Relaxation rate of a birth–death process with cooperatively repressed production

A count n = 0, 1, 2, … rises by one at rate b(n) = 10/(n² + 1) (cooperatively repressed production) and falls by one at rate d(n) = 0.25n + 0.5n²/(n² + 1) (decay + sigmoidal predation). Bound the generator's gap Δ, with no cut-off on n.

Bounds are rounded outwards (lower ones down, upper ones up), and the constant B in Hardy's inequality is rounded up. Percentages come from the printed bounds.

For any observable f, the differences f(n+1) − f(n) decay under a tridiagonal matrix whose row n is −d(n), a(n) = b(n) + d(n+1), −b(n+1). Constants drop out, so its lowest level is Δ. A positive trial vector with successive ratios v(n) gives Chen's Barta-type bound Δ ≥ inf κ(n), κ = a(n) − d(n)/v(n−1) − b(n+1)v(n).
With v = 1, κ = (n⁴ + 2n³ + 3n² + 86n + 44)/[4(n² + 1)(n² + 2n + 2)], and runs 5.5, 3.4, 1.3, 58/85, 0.464, 0.370, …. Its infimum is the limit n → ∞, so Δ ≥ 1/4.
With v = 8/5, κ = (3n⁵ + 20n⁴ + 37n³ − 150n² + 694n + 160)/[32(n² + 1)(n² + 2n + 2)], and runs 2.5, 2.3875, 1.0375, 53/68, 0.785, 0.857, …. Its least value is at n = 3, so Δ ≥ 53/68.

From π(n+1)/π(n) = b(n)/d(n+1), the equilibrium π runs 0.0020, 0.040, 0.224, 0.374, 0.254, 0.086, 0.017, 0.0020, …, with median 3. Hardy's inequality gives Δ ≥ 1/(4B), where B is the largest product of a tail's probability and the resistance Σ1/(πb) between it and the median. From the unrounded π, the largest on each side are 0.26668 × 2.2293 for n ≤ 2 and 0.10531 × 9.3629 for n ≥ 5. So Δ ≥ 1/(4 × 0.987) ≥ 0.253.

To force κ ≥ x, take p(n) = b(n+1)v(n) from the pivots p(n) = a(n) − x − b(n)d(n)/p(n−1):
n | b | d | a | p at x = 0.85, rounded down | at 0.87, up
0 | 10 | 0 | 10.5 | 9.65 | 9.63
1 | 5 | 0.5 | 5.9 | 4.79 | 4.78
2 | 2 | 0.9 | 3.2 | 1.97 | 1.96
3 | 1 | 1.2 | 42/17 | 1.01 | 0.989
4 | 10/17 | 25/17 | 1025/442 | 0.612 | 0.575
5 | 5/13 | 45/26 | 2281/962 | 0.433 | 0.344
6 | 10/37 | 147/74 | 2322/925 | – | 0.0796
7 | 0.2 | 2.24 | 35/13 | – | −3.8
As p(5) ≥ (3/2)b(6), continue with v = 3/2. Then κ(6 + j) − 0.85 ≥ (5j⁵ + 134j⁴ + 1379j³ + 6300j² + 11242j + 3990)/[60(j² + 12j + 37)(j² + 14j + 50)] ≥ 0, so Δ ≥ 0.85. The pivot −3.8 shows that a finite block has a level at or below 0.87, so Δ ≤ 0.87.

The same two tests, with x optimized:
pivots kept | tail v | Δ ≥ | Δ ≤ | width over the best upper bound | seconds
1 | 8/5 | 0.779 | 10.6 | 1142% | 0.2
3 | 8/5 | 0.779 | 2.60 | 212% | 0.2
4 | 9/5 | 0.809 | 1.52 | 83% | 0.2
6 | 3/2 | 0.8568 | 0.920 | 7.4% | 0.2
7 | 7/5 | 0.85955 | 0.872 | 1.4% | 0.2
9 | 13/10 | 0.859811 | 0.85996 | 0.017% | 0.2
10 | 9/7 | 0.859812 | 0.859822 | 0.0012% | 0.2

So 0.859812 ≤ Δ ≤ 0.859822, a width of 0.0012% of the upper bound. Hardy reaches 29% of that bound, and v = 8/5 reaches 91%. The test function n has ⟨b⟩/Var n ≈ 1.232/1.160, about 1.24 times that bound (uncertified).